Eight spin-½ electrons on Haldane's sphere at 2l = 11 with Coulomb repulsion in the n = 1 level, total spin 2

N = 8 spin-½ electrons share the 12 orbitals of one Landau level on a sphere, a finite shell with l = 11/2. That is the value 2l = (3/2) N − 1 of the singlet ν = 2/3 state. With n_m the number of pairs of angular momentum 2l − m (spin triplets for odd m, singlets otherwise), and Haldane's pseudopotentials V_m as coefficients,
H = 0.7543 n₀ + 0.5303 n₁ + 0.6092 n₂ + 0.4324 n₃ + 0.3702 n₄ + 0.3348 n₅ + 0.3118 n₆ + 0.296 n₇ + 0.285 n₈ + 0.2775 n₉ + 0.2728 n₁₀ + 0.2706 n₁₁.
These are the rounded values for 1/r (in units of e²/εℓ) in the n = 1 Landau level, with r the chord in magnetic lengths ℓ and radius √(9/2). There is no neutralizing background. Bound the lowest energy E with total spin S = 2.

Bounds are rounded outwards (lower ones down, upper ones up), and the certificate's constant down. Gaps come from the printed numbers.

The 12 numbers n_m ≥ 0 sum to 28, of which S(S + 1)/2 + 3N(N − 2)/8 = 21 are triplets. Spread evenly over the pair states they give 12.297, the mean energy of all 51,480 states with S = S_z = 2. The best S = 2 vector in 3,046 occupation states (0.5 s) gives E ≤ 11.321. Gaps to the upper bound are given as shares of the 0.976 gained below that mean.

Minimizing ⟨H⟩ over mean n_m, under conditions that every state obeys, bounds E from below. The rank-k density multipole has the square G_k = 8 + 2 Σ R_k(m) n_m ≥ 0, where the 6j symbol in R_k(m) = 12(−1)^m{11/2 11/2 11−m; 11/2 11/2 k} makes it a polynomial in x = (11 − m)(12 − m)/71.5 − 1: R₁ = x, R₂ = (429 x² + 6 x − 143)/280. The spin density gives G′_k = 24 + 2 (Σ_triplet − 3 Σ_singlet) R_k n_m ≥ 0.
With G₁ alone, the minimum 10.892 has n₁ = 6.5, n₄ = 7 and n₅ = 14.5, where R₁ ≈ 0.538, −0.217, −0.413 and G₁ = 0.
With G₁ and G₂ alone, the minimum 10.995 has n₁ ≈ 8.89, n₄ ≈ 0.754, n₅ ≈ 12.11 and n₆ ≈ 6.25, where R₂ ≈ −0.055, −0.443, −0.259, −0.007 and G₁ = G₂ = 0.
With G₁, …, G₄ alone, the minimum 11.008 has n₁ ≈ 8.42, n₄ ≈ 3.47, n₅ ≈ 12.58, n₆ ≈ 2.14 and n₁₀ ≈ 1.39, where R₄ ≈ −0.478, 0.276, −0.087, −0.390, 0.720 and G₁ = G₂ = G₄ = 0.
With G₁, …, G₅ alone, the minimum 11.067 has n₁ ≈ 7.80, n₃ ≈ 1.65, n₄ = 7, n₅ ≈ 5.49, n₇ ≈ 5.71 and n₉ ≈ 0.343, where R₅ ≈ −0.333, 0.168, −0.293, −0.340, 0.390, 0.007 and G₁ = G₂ = G₄ = G₅ = 0.
Each row gives the bound, and the multipole that its minimum violates most (relative to its constant term), both from unrounded n_m.
conditions | E ≥ | gap | worst multipole | time
G_k, k ≤ 1 | 10.892 | 44% | G₅ = −10 | 1 ms
G_k, k ≤ 2 | 10.995 | 33% | G₄ = −7.1 | 1 ms
G_k, k ≤ 3 | 10.995 | 33% | G₄ = −7.1 | 1 ms
G_k, k ≤ 4 | 11.008 | 32% | G₅ = −9.7 | 2 ms
G_k, k ≤ 5 | 11.067 | 26% | all ≥ 0 | 2 ms
all G_k, G′_k | 11.067 | 26% | all ≥ 0 | 7 ms
Onsager's choice, subtracting the potential's own multipole expansion, gives 10.563 (gap 78%).

A rounded certificate for the full linear program subtracts
0.1032 G₁ + 0.0163 G₂ + 0.0097 G₄ + 0.0097 G₅ + 0.0069 (triplets − 21)
from H, leaving the constant −0.96630 and pair energies ≥ 0.42970. So E ≥ 28·0.42970 − 0.96630 ≥ 11.065. The best trial state's excess of 0.256 over that sits, by unrounded values, in G₂ (24%), n₂ (23%), G₄ (16%), n₀ (15%), G₅ (10%) and n₆ (5%), with the other 7% in smaller terms. The unrounded certificate, which isn't printed, proves the stronger 11.067.

For cubic O, O†O + OO† has no three-body part, so it constrains the n_m too. Its positivity for O = a†a†a† (T1: 28 blocks up to 4×4, 50 ms) leaves the bound as it is. Adding O = a†a†a (T2: 33 blocks up to 12×12, 0.1 s) gives 11.157 (gap 17%). In all, 11.157 ≤ E ≤ 11.321, with the lower bound from the run with T2, whose own certificate isn't printed.

The mean n_m for m ≤ 9 at each optimum, and the structure factor from all the unrounded n_m (uncertified):
m | x | spread evenly | linear program | + T1, T2 | best trial
0 | 0.85 | 2.06 | 0 | 0.00 | 0.30
1 | 0.54 | 6.68 | 7.80 | 7.37 | 7.32
2 | 0.26 | 1.71 | 0 | 0.00 | 0.46
3 | 0.01 | 5.41 | 1.65 | 5.15 | 5.09
4 | −0.22 | 1.35 | 7.00 | 3.24 | 2.70
5 | −0.41 | 4.14 | 5.49 | 5.38 | 4.67
6 | −0.58 | 0.99 | 0 | 1.82 | 1.38
7 | −0.72 | 2.86 | 5.71 | 2.49 | 2.13
8 | −0.83 | 0.63 | 0 | 1.48 | 1.87
9 | −0.92 | 1.59 | 0.34 | 0.58 | 1.38
G_k/8 for k = 1, …, 11, linear program: 0, 0, 1.48, 0, 0, 0.32, 1.11, 1.70, 0.77, 0.18, 0.67.
+ T1, T2: 0.00, 0.12, 1.05, 0.35, 0.24, 0.42, 0.74, 0.73, 0.62, 0.75, 1.03.
Best trial: 0.00, 0.47, 0.67, 0.53, 0.33, 0.41, 0.78, 0.72, 0.57, 0.93, 0.83.

The same conditions, spin by spin:
S | E ≥ | E ≤
0 | 11.173 | 11.355
1 | 11.162 | 11.347
2 | 11.157 | 11.321
3 | 11.158 | 11.291
4 | 11.178 | 11.225
No spin is excluded for the ground state. A Zeeman term −B S_z forces S = 4 when B > 0.067.